Raising a lower bound with many small moment matrices: 7 electrons in 6 orbitals of the radical cation of methylketene with its C1–C2 bond stretched to 2.20 Å

C₃H₄O⁺, the radical cation of methylketene (SMILES CC=C=O, with its heavy atoms numbered from the left), with its C1–C2 bond stretched from 1.45 to 2.20 Å. Its heavy atoms lie in the xy plane. Bond lengths in Å: C2–C3 1.34; C3–O 1.13. We keep 7 electrons in 6 localized ROHF/cc-pVDZ orbitals of the doublet, and freeze the other 22. Filled in the mean field: 1 = sp(O), 2 = π(C3–O), 3 = σ(C1–C2). Half filled: 4 = πz(C2–C3). Empty: 5 = σ*(C1–C2), 6 = π*(C3–O).

Let a_p and b_p remove an up and a down electron from orbital p, and E_pq = a_p†a_q + b_p†b_q. Then H = Σ h_pq E_pq + ½ Σ (pq|rs) (E_pq E_rs − δ_qr E_ps) is defined by these rounded integrals, with h_pq = h_qp and (pq|rs) = (qp|rs) = (rs|pq). Any others are set to zero. That can drop small repulsion integrals, apart from their mean field, which we add to h. With that and the rounding, this H is only a model of the active space. Energies are in millihartree.
h11 = −3817, h22 = −3419, h33 = −2430, h44 = −2556, h55 = −1732, h66 = −2694, h12 = −1, h13 = −4, h15 = −8, h16 = −4, h23 = 53, h25 = 97, h26 = 334, h35 = 284, h36 = 74, h56 = −73
(11|11) = 907, (11|22) = 631, (11|33) = 171, (11|44) = 266, (11|55) = 143, (11|66) = 466, (22|22) = 648, (22|33) = 211, (22|44) = 299, (22|55) = 170, (22|66) = 524, (33|33) = 528, (33|44) = 402, (33|55) = 442, (33|66) = 291, (44|44) = 477, (44|55) = 298, (44|66) = 364, (55|55) = 553, (55|66) = 220, (66|66) = 559
(12|12) = 68, (14|14) = 13, (16|16) = 43, (23|23) = 5, (24|24) = 4, (25|25) = 4, (26|26) = 139, (34|34) = 31, (35|35) = 119, (36|36) = 31, (45|45) = 10, (46|46) = 6, (56|56) = 10
(11|15) = 6, (11|23) = 3, (11|25) = −38, (11|26) = −195, (11|35) = −25, (11|36) = −39, (11|56) = 27, (22|15) = 3, (22|23) = −9, (22|25) = −33, (22|26) = −111, (22|35) = −34, (22|36) = −49, (22|56) = 23, (33|15) = −2, (33|16) = 2, (33|23) = 12, (33|25) = 8, (33|26) = 46, (33|35) = −72, (33|36) = 66, (33|56) = −39, (44|23) = −6, (44|25) = −4, (44|26) = 34, (44|35) = −103, (44|36) = 18, (44|56) = −24, (55|12) = −2, (55|15) = −3, (55|16) = 2, (55|23) = 17, (55|25) = 22, (55|26) = 29, (55|35) = 62, (55|36) = 50, (55|56) = −19, (66|13) = 2, (66|23) = −22, (66|25) = −17, (66|26) = 18, (66|35) = −61, (66|36) = −48, (66|56) = 9
(12|13) = 4, (12|15) = −7, (12|16) = −51, (13|16) = −4, (15|16) = 5, (15|26) = −2, (16|36) = 2, (23|26) = −15, (23|35) = 5, (23|36) = 10, (23|56) = −2, (25|26) = 16, (25|35) = 11, (25|36) = 2, (26|35) = −12, (26|36) = −6, (26|56) = −10, (34|45) = −16, (34|46) = 3, (35|36) = −15, (35|56) = 22, (36|56) = −15, (45|46) = −2

E₀ is the lowest energy of this finite-basis H for 7 electrons with total spin 1/2. ⟨H⟩ is linear in the moments γ_pq = ⟨E_pq⟩ and Γ(pq|rs) = ⟨E_pq E_rs⟩ − δ_qr γ_ps, the spin-free one- and two-electron reduced density matrices (RDMs). As H is real, we can take the state to be real, with γ_pq = γ_qp and Γ(pq|rs) = Γ(rs|pq) = Γ(qp|sr). Minimizing ⟨H⟩ over all values of the moments that meet a chosen set of necessary conditions is a semidefinite program, and gives a lower bound (the variational 2-RDM method, or bootstrap).

Our operators are the excitations E_pq, the triplet excitations M_pq = √6 b_p†a_q, the singlet pairs S_pq = b_q a_p + b_p a_q, the triplet pairs T_pq = √6 a_q a_p, the hole pairs S† and T†, and c_p = √2 a_p and c†. The square roots only clear fractions. Averaging a state over all directions of its spin leaves γ and Γ unchanged, so we always do so, for trial states too. Then γ and Γ determine the averages of our operators' products. Normal ordering gives
⟨E_pq†E_rs⟩ = δ_pr γ_qs + Γ(qp|rs)
⟨T_pq†T_rs⟩ = Γ(pr|qs) − Γ(ps|qr)
For holes, add 2δ_pq w_rs + 2δ_rs w_pq − δ_ps w_rq − δ_rq w_ps to each Γ(pq|rs), where w = δ − γ.

The N-representability conditions that we impose are:
- Sum rules, two for the number of electrons and one for the total spin: Σ γ_pp = 7, Σ_r Γ(pq|rr) = 6γ_pq and Σ Γ(pq|qp) = −12.
- Box bounds: 0 ≤ γ_pp ≤ 2, 0 ≤ Γ(pp|qq) ≤ 4, and any other γ is within ±1 and Γ within ±2.
- ⟨A†A⟩ ≥ 0 for each single operator A above.
- The square O†O has ⟨O†O⟩ ≥ 0 for every real combination O of the operators in a chosen basis, so that their moment matrix ⟨A†B⟩ is positive semidefinite. It has a block for each type of operator, and the constant 1 counts as type E. Complete blocks give the P (S, T), Q (S†, T†) and G (E, M) conditions.

This H is small enough to diagonalize, so we do that first. To make a trial state, we take the main kets of the exact lowest state, and optimize and round their amplitudes. This trial state, which we don't normalize, gives an upper bound. In its kets, pq creates the singlet pair a_p†b_q† + a_q†b_p†, pp creates a_p†b_p†, and a lone p creates a_p†.
ψ = 100|11 22 33 4⟩ − 14|11 22 55 4⟩ − 13|11 33 66 4⟩ − 6|11 22 45 3⟩ + 3|11 26 33 4⟩ − 2|11 22 66 4⟩ + 2|11 23 55 4⟩ − 2|11 33 56 4⟩ + 2|11 55 66 4⟩ − 2|22 33 66 4⟩ + |11 22 35 4⟩ + |11 22 36 4⟩ + |11 22 56 4⟩ + |11 26 35 4⟩ − |11 26 55 4⟩ − |11 33 45 2⟩ + |11 45 66 3⟩
Its energy is U ≈ −14051.906, and its correlation energy, counted from its first ket, is 39. The orbitals hold 2.00, 1.96, 1.95, 1.00, 0.05 and 0.04 electrons. By the gap we mean U minus the lower bound, and by a gain or loss a rise or fall of the lower bound. We also solve with complete blocks beforehand, and use that bound and E₀ to judge our progress and decide when to stop.

We start with these operators in the basis:
Complete blocks: M, S, S†, T
The bound is then −14369.

Small matrices are cheaper than large ones, so instead of enlarging that basis we now choose small sets of operators of one type, and require each set's own moment matrix to be positive semidefinite. Sets may overlap. A step can start a new set, extend one, or merge two, and its cost is the number of new entries below the diagonal. At each step we look for moves that would rule out the current minimizer, and shortlist them by cheap estimates that use ψ. We try each candidate by solving again, and keep the one that gains most for its cost. Those that we show or work through are picked afterwards: the best of each sort of move, and a random sample of the others. Choices are made before rounding, and ties or very near ties are broken arbitrarily. Gains, losses and computed bounds follow from the rounded gaps, so a very small gain or loss shows as zero. Moments, matrix entries, weights and other diagnostics are each rounded from unrounded values, so they can disagree in the last digits, or show as zero when small. Numbers are computed in floating point unless they are called proved. Proved bounds are rounded outwards, and the windows between them come from the printed numbers, as do percentages. By the minimizer we mean the optimal moments, taken near their analytic centre if they aren't unique.

Steps 1 to 6, showing only what we keep:
step | gap | choice | cost | gain
1 | 317 | start {T12†, T16†} | 1 | 260
2 | 57.2 | start {T23†, T26†} | 1 | 6.5
3 | 50.7 | start {E23, E25} | 1 | 6.0
4 | 44.7 | start {E36, E52} | 1 | 3.1
5 | 41.6 | start {E13, E15} | 1 | 4.2
6 | 37.4 | start {T12†, T15†} | 1 | 3.5

The dual solution is a certificate: it writes ⟨H⟩ as the bound plus nonnegative terms, such as weighted squares. A term's slack is its value in ψ, so the slacks add up to the gap and show where the bound, or ψ, falls short. In a tight certificate, an operator's square can therefore have a large weight only if the operator nearly annihilates ψ. A certificate's split into squares isn't unique, so squares that we quote in different places can come from different splits.

Step 7. The gap is 33.9. We try 20 candidates, and show 6.
Terms with most slack, taking at most one from each block: the square of M36 − 0.63 M23 − 0.58 M56 − 0.57 M11 + … with weight 27 has 5; the square of S34† − 0.27 S45† + 0.07 S46† − 0.03 S24† with weight 45 has 2.8; the square of S66 − 0.32 S36 + 0.23 S22 − 0.22 S35 + … with weight 65 has 2.8.
The minimizer has γ33 = 1.85 (1.95 in ψ) and γ35 = 0.11 (0.07 in ψ; coefficient 568 in ⟨H⟩, counting every term with this moment). For A = E23, B = E25 and C = E26,
⟨A†A⟩ = γ33 + Γ(23|32) = 0.063
⟨A†B⟩ = γ35 + Γ(23|52) = 0.075, ⟨B†B⟩ = γ55 + Γ(25|52) = 0.09
⟨A†C⟩ = γ36 + Γ(23|62) = −0.060, ⟨B†C⟩ = γ56 + Γ(25|62) = 0.057, ⟨C†C⟩ = γ66 + Γ(26|62) = 0.17
So O = A − 0.9B + 0.5C has ⟨O†O⟩ = −0.068, against 0.041 in ψ.
candidate | a violated O | ⟨O†O⟩ | in ψ | cost | gain
add E26 to {E23, E25} | E23 − 0.9 E25 + 0.5 E26 | −0.068 | 0.041 | 2 | 1.4
add E16 to {E13, E15} | E13 + 0.9 E16 | −0.12 | 0.001 | 2 | 2.2
add T13† to {T12†, T16†} | T16† − 0.8 T13† | −0.31 | 0 | 2 | 1.3
start {E55, E66} | E55 − E66 | −0.084 | 0.16 | 1 | 0.6
start {T12†, T25†} | T12† − 0.5 T25† | −0.12 | 0.026 | 1 | 0.3
start {T13†, T16†} | T16† − 0.8 T13† | −0.31 | 0 | 1 | 1.3
We start {T13†, T16†}.

Step 8. The gap is 32.6. We try 21 candidates, and show 7.
The minimizer has γ66 = 0.17 (0.04 in ψ) and γ55 = 0.15 (0.05 in ψ). For A = T15† and B = T16†,
⟨A†A⟩ = 6 − 3γ11 − 3γ55 + Γ(11|55) − Γ(15|51) = 0.01
⟨A†B⟩ = −3γ56 + Γ(11|56) − Γ(15|61) = −0.09, ⟨B†B⟩ = 6 − 3γ11 − 3γ66 + Γ(11|66) − Γ(16|61) = 0.00
So O = A + B has ⟨O†O⟩ = −0.17, against 0.002 in ψ.
candidate | a violated O | ⟨O†O⟩ | in ψ | cost | gain
merge {T12†, T16†} and {T12†, T15†} | T15† + T16† | −0.17 | 0.002 | 1 | 1.4
add E63 to {E23, E25} | E23 − E25 − 0.2 E63 | −0.059 | 0.13 | 2 | 0.9
add E56 to {E36, E52} | E56 − 0.9 E36 | −0.16 | 0.042 | 2 | 1.8
add T15† to {T12†, T16†} | T15† + T16† | −0.17 | 0.002 | 2 | 1.4
start {E11, E35, E44} | E44 − 0.9 E35 − 0.5 E11 | −0.38 | 0.038 | 3 | 4.3
start {E63, E65} | E65 − 0.1 E63 | −0.029 | 0.055 | 1 | 0.4
start {T34†, T46†} | T34† − 0.1 T46† | −0.022 | 0.10 | 1 | 0.3
We start {E11, E35, E44}.

Step 9. The gap is 28.27. We try 21 candidates, and show 7.
Slack in each block or other part of the certificate, leaving out any that rounds to zero: single operators 2.2, E 3.9, M 9.6, S 3.9, S† 5.3, T 3.2, T† 0.2.
The minimizer has Γ(11|11) = 1.913 (2.00 in ψ), Γ(33|44) = 1.882 (1.95 in ψ), Γ(11|44) = 2.038 (2.00 in ψ), γ11 = 1.955, γ33 = 1.886, γ44 = 1.043, Γ(11|33) = 3.763, Γ(33|33) = 1.845 and Γ(44|44) = 0.086. For O = E11 − 0.7 E44 − 0.64 E33,
⟨O†O⟩ = [γ11 + Γ(11|11)] + 0.49[γ44 + Γ(44|44)] + 0.4096[γ33 + Γ(33|33)] − 1.4Γ(11|44) − 1.28Γ(11|33) + 0.896Γ(33|44) = 3.868 + 0.553 + 1.528 − 2.853 − 4.817 + 1.686 = −0.035, against 0.040 in ψ.
candidate | a violated O | ⟨O†O⟩ | in ψ | cost | gain
merge {T12†, T16†} and {T12†, T15†} | T16† + 0.8 T15† | −0.16 | 0.001 | 1 | 2.53
add E33 to {E11, E35, E44} | E11 − 0.9 E44 − 0.6 E33 + 0.6 E35 | −0.11 | 0.038 | 3 | 2.37
add E62 to {E11, E35, E44} | E35 − 0.3 E62 − 0.2 E44 | −0.065 | 0.22 | 3 | 2.84
add T15† to {T12†, T16†} | T16† + 0.8 T15† | −0.16 | 0.001 | 2 | 2.53
start {E11, E44, E56} | E56 − 0.7 E44 + 0.4 E11 | −0.14 | 0.049 | 3 | 1.76
start {E26, E35, E62} | E35 − 0.8 E26 − 0.4 E62 | −0.26 | 0.20 | 3 | 3.99
start {T15†, T16†} | T16† + 0.8 T15† | −0.16 | 0.001 | 1 | 1.53
We merge {T12†, T16†} and {T12†, T15†}.

Step 10. The gap is 25.74. We try 23 candidates, and show 9.
The minimizer has Γ(56|65) = −0.101 (0.00 in ψ; coefficient 10 in ⟨H⟩), Γ(23|56) = −0.051 (0.00 in ψ; coefficient −4 in ⟨H⟩), γ33 = 1.90 (1.95 in ψ), γ55 = 0.109 and Γ(23|32) = −1.86. For O = E65 + 0.8 E23,
⟨O†O⟩ = [γ55 + Γ(56|65)] + 0.64[γ33 + Γ(23|32)] + 1.6Γ(23|56) = 0.008 + 0.026 − 0.082 = −0.048, against 0.075 in ψ.
candidate | a violated O | ⟨O†O⟩ | in ψ | cost | gain
merge {E36, E52} and {E11, E35, E44} | E44 + 0.8 E36 − 0.7 E35 − 0.5 E11 | −0.065 | 0.026 | 6 | 1.33
add E33 to {E11, E35, E44} | E11 − 0.9 E44 + 0.8 E35 − 0.6 E33 | −0.077 | 0.046 | 3 | 1.17
add E56 to {E11, E35, E44} | E56 − 0.7 E44 + 0.6 E35 + 0.3 E11 | −0.085 | 0.052 | 3 | 1.29
add E62 to {E11, E35, E44} | E35 − 0.3 E62 − 0.2 E44 | −0.071 | 0.22 | 3 | 2.98
start {E23, E65} | E65 + 0.8 E23 | −0.048 | 0.075 | 1 | 0.41
start {E26, E35, E53} | E26 − 0.7 E35 − 0.4 E53 | −0.22 | 0.20 | 3 | 3.27
start {E26, E35, E62} | E35 − 0.8 E26 − 0.4 E62 | −0.24 | 0.20 | 3 | 3.29
start {T12†, T26†} | T12† − 0.8 T26† | −0.062 | 0.0033 | 1 | 0.04
start {T34†, T46†} | T34† − 0.1 T46† | −0.012 | 0.10 | 1 | 0.09
We start {E26, E35, E62}.

Step 11. The gap is 22.45. We try 22 candidates, and show 8.
Terms with most slack: the square of M23 − 0.83 M25 − 0.73 M56 + 0.56 M36 + … with weight 14 has 2.7; the square of E26 − 0.8 E35 + 0.31 E62 with weight 29 has 2.6.
candidate | a violated O | ⟨O†O⟩ | in ψ | cost | gain
merge {E23, E25} and {E26, E35, E62} | E26 + 0.8 E23 − 0.6 E35 + 0.3 E62 | −0.043 | 0.10 | 6 | 1.29
add E36 to {E11, E35, E44} | E36 + E44 − 0.7 E35 − 0.5 E11 | −0.11 | 0.027 | 3 | 1.26
add E62 to {E11, E35, E44} | E35 − 0.9 E44 + 0.4 E11 − 0.2 E62 | −0.047 | 0.11 | 3 | 1.06
add E15 to {E26, E35, E62} | E15 − 0.6 E26 − 0.2 E62 | −0.12 | 0.031 | 3 | 0.74
add E53 to {E26, E35, E62} | E26 − 0.9 E35 − 0.3 E53 + 0.3 E62 | −0.22 | 0.10 | 3 | 3.92
start {T12†, T56†} | T12† − 0.1 T56† | −0.055 | 0.057 | 1 | 0.60
start {T25†, T35†} | T35† − 0.6 T25† | −0.049 | 0.047 | 1 | 0.42
start {T34†, T46†} | T34† − 0.1 T46† | −0.012 | 0.10 | 1 | 0.16
We add E53 to {E26, E35, E62}.

Step 12. The gap is 18.53. We try 21 candidates, and show 8.
Slack by part: single operators 1.7, E 2.7, M 5.2, S 2.8, S† 4.3, T 1.6, T† 0.2.
candidate | a violated O | ⟨O†O⟩ | in ψ | cost | gain
merge {E11, E35, E44} and {E26, E35, E53, E62} | E35 − 0.8 E44 + 0.3 E11 − 0.2 E26 + 0.2 E53 − 0.1 E62 | −0.089 | 0.032 | 6 | 2.87
add E33 to {E11, E35, E44} | E11 − E44 + 0.9 E35 − 0.6 E33 | −0.078 | 0.063 | 3 | 1.88
add E36 to {E11, E35, E44} | E36 + 0.8 E44 − 0.6 E35 − 0.4 E11 | −0.078 | 0.021 | 3 | 1.06
add E53 to {E11, E35, E44} | E35 − 0.8 E44 + 0.4 E11 + 0.2 E53 | −0.074 | 0.015 | 3 | 2.66
add T35† to {T12†, T15†, T16†} | T12† − T35† | −0.18 | 0.014 | 3 | 0.30
start {T12†, T25†} | T12† − 0.6 T25† | −0.063 | 0.038 | 1 | 0.25
start {T12†, T56†} | T12† − 0.1 T56† | −0.056 | 0.057 | 1 | 0.62
start {T34†, T46†} | T34† − 0.06 T46† | −0.0090 | 0.083 | 1 | 0.13
We add E53 to {E11, E35, E44}.

Step 13. The gap is 15.87. We try 21 candidates, and show 7.
Terms with most slack: the square of S34† − 0.27 S45† + … with weight 39 has 2.3; the square of M23 − 0.75 M25 + 0.65 M26 − 0.51 M56 + … with weight 13 has 2.1.
candidate | a violated O | ⟨O†O⟩ | in ψ | cost | gain
add E15 to {E26, E35, E53, E62} | E15 − 0.6 E26 − 0.2 E62 | −0.13 | 0.031 | 4 | 0.71
add E33 to {E11, E35, E44, E53} | E11 + E35 − E44 − 0.54 E33 + 0.2 E53 | −0.053 | 0.032 | 4 | 1.17
add E36 to {E11, E35, E44, E53} | E36 − 0.8 E35 + 0.7 E44 − 0.3 E11 − 0.2 E53 | −0.079 | 0.017 | 4 | 1.16
add E56 to {E11, E35, E44, E53} | E56 − 0.6 E44 + 0.4 E35 + 0.3 E11 | −0.044 | 0.042 | 4 | 1.14
start {T12†, T56†} | T12† − 0.1 T56† | −0.067 | 0.057 | 1 | 0.72
start {T25†, T26†} | T26† + 0.8 T25† | −0.061 | 0.049 | 1 | 0.24
start {T34†, T45†} | T34† − 0.1 T45† | −0.039 | 0.065 | 1 | 0.62
We start {T12†, T56†}.

Step 14. The gap is 15.15. We try 20 candidates, and show 6.
The minimizer has γ55 = 0.11 (0.05 in ψ) and γ25 = 0.05 (0.01 in ψ; coefficient 194 in ⟨H⟩). For A = T35†, B = T25† and C = T23†,
⟨A†A⟩ = 6 − 3γ33 − 3γ55 + Γ(33|55) − Γ(35|53) = 0
⟨A†B⟩ = −3γ23 + Γ(23|55) − Γ(25|53) = 0.06, ⟨B†B⟩ = 6 − 3γ22 − 3γ55 + Γ(22|55) − Γ(25|52) = 0.05
⟨A†C⟩ = 3γ25 + Γ(23|35) − Γ(25|33) = 0.11, ⟨B†C⟩ = −3γ35 + Γ(22|35) − Γ(23|52) = −0.09, ⟨C†C⟩ = 6 − 3γ22 − 3γ33 + Γ(22|33) − Γ(23|32) = 0.18
So O = A − 0.7B − 0.6C has ⟨O†O⟩ = −0.20, against 0.058 in ψ.
candidate | a violated O | ⟨O†O⟩ | in ψ | cost | gain
merge {E23, E25} and {E26, E35, E53, E62} | E26 + 0.9 E23 − 0.5 E35 + 0.2 E62 − 0.1 E53 | −0.042 | 0.040 | 8 | 1.49
add E36 to {E11, E35, E44, E53} | E36 − 0.8 E35 + 0.7 E44 − 0.3 E11 − 0.2 E53 | −0.081 | 0.017 | 4 | 1.16
start {T23†, T25†, T35†} | T35† − 0.7 T25† − 0.6 T23† | −0.20 | 0.058 | 3 | 0.99
start {T25†, T26†} | T26† + 0.9 T25† | −0.074 | 0.064 | 1 | 0.26
start {T25†, T35†} | T35† − 0.7 T25† | −0.053 | 0.060 | 1 | 0.33
start {T34†, T45†} | T34† − 0.1 T45† | −0.038 | 0.065 | 1 | 0.56
We start {T34†, T45†}.

Step 15. The gap is 14.59. We try 19 candidates, and show 7.
The minimizer has γ55 = 0.11 (0.05 in ψ) and γ25 = 0.05 (0.01 in ψ; coefficient 194 in ⟨H⟩). For A = T35† and B = T23†,
⟨A†A⟩ = 6 − 3γ33 − 3γ55 + Γ(33|55) − Γ(35|53) = 0
⟨A†B⟩ = 3γ25 + Γ(23|35) − Γ(25|33) = 0.12, ⟨B†B⟩ = 6 − 3γ22 − 3γ33 + Γ(22|33) − Γ(23|32) = 0.18
So O = A − 0.5B has ⟨O†O⟩ = −0.075, against 0.015 in ψ.
candidate | a violated O | ⟨O†O⟩ | in ψ | cost | gain
merge {E23, E25} and {E26, E35, E53, E62} | E26 + 0.9 E23 − 0.5 E35 + 0.2 E62 − 0.1 E53 | −0.040 | 0.040 | 8 | 1.39
merge {E36, E52} and {E11, E35, E44, E53} | E36 − 0.8 E35 + 0.7 E44 − 0.3 E11 − 0.2 E53 | −0.073 | 0.017 | 8 | 0.97
add E56 to {E11, E35, E44, E53} | E56 − 0.6 E44 + 0.4 E35 + 0.3 E11 | −0.028 | 0.042 | 4 | 0.87
add T35† to {T23†, T26†} | T35† − 0.5 T23† | −0.075 | 0.015 | 2 | 0.48
start {E11, E33, E55} | E11 − E33 − E55 | −0.11 | 0.005 | 3 | 1.61
start {T23†, T35†} | T35† − 0.5 T23† | −0.075 | 0.015 | 1 | 0.45
start {T23†, T35†, T36†} | T35† − 0.6 T23† + 0.2 T36† | −0.10 | 0.022 | 3 | 0.57
We start {E11, E33, E55}.

Steps 16 to 19, showing only what we keep:
step | gap | choice | cost | gain
16 | 12.98 | add the constant to {E11, E33, E55} | 3 | 1.35
17 | 11.63 | add E44 to {1, E11, E33, E55} | 4 | 2.35
18 | 9.28 | add E36 to {1, E11, E33, E44, E55} | 5 | 1.73
19 | 7.55 | start {T25†, T26†, T36†} | 3 | 0.51

We stop here to keep the program small. We end with 12 sets and 40 entries, for which the bound is −14058.95 and the gap is 7.04:
set | loss if removed
E23, E25 | 0.00
E36, E52 | 0.00
E13, E15 | 0.00
E26, E35, E53, E62 | 11.94
E11, E35, E44, E53 | 10.46
1, E11, E33, E36, E44, E55 | 6.94
T23†, T26† | 0.00
T13†, T16† | 0.00
T12†, T15†, T16† | 54.8
T12†, T56† | 0.07
T34†, T45† | 0.00
T25†, T26†, T36† | 0.51
Merging all the sets of each type would take 160 entries and leave a gap of 5.79.

Completing every block, which gives all of P, Q and G, would leave a gap of 4.13. Adding the T1 and T2 conditions as well, ⟨O†O + OO†⟩ ≥ 0 for every cubic O, would leave 0.687.

The sum-of-squares certificate for the conditions that we chose, rounded to rational numbers and verified in exact arithmetic, proves E₀ ≥ −14058.95. These are some of its main squares:
weight | operator | slack
205 | E33 + 0.93 E55 + 0.48 E44 − 2.41 + … | 0.8
100 | S66 + 0.29 S56 − 0.18 S36 + 0.15 S22 + … | 0.4
74 | M35 − 0.17 M36 − 0.14 M53 + 0.13 M33 + … | 0.8
62 | E26 − 0.45 E35 + 0.17 E62 − 0.13 E53 | 0.5
42 | S55 + 0.36 S36 − 0.31 S56 + 0.2 S26 + … | 0.2
27 | M26 + 0.35 M23 + 0.26 M12 + 0.21 M32 + … | 0.6
The sum E33 + E55 counts the electrons in σ(C1–C2) and σ*(C1–C2) together, and that number fluctuates much less than its parts: its variance is 0.0036 in ψ, against 0.086 for E33 alone.
To see why S66 and S22 go together, note that S66|11 33 66 4⟩ = S22|11 22 33 4⟩. These kets have amplitudes −13 and 100 in ψ, so they cancel in S66 + 0.13 S22. Its square averages to 0.0032 in ψ, against 0.070 for S66 alone.
Note that M35|11 22 55 4⟩ = −M53|11 22 33 4⟩. These kets have amplitudes −14 and 100 in ψ, so they cancel in M35 − 0.14 M53. Its square averages to 0.014 in ψ, against 0.13 for M35 alone.

With the trial state, we have proved −14058.95 ≤ E₀ ≤ −14051.90, a window of 7.05, or 18% of ψ's correlation energy. Our earlier diagonalization gave E₀ ≈ −14052.55, so the lower bound is off by 6.40 and the upper by 0.65.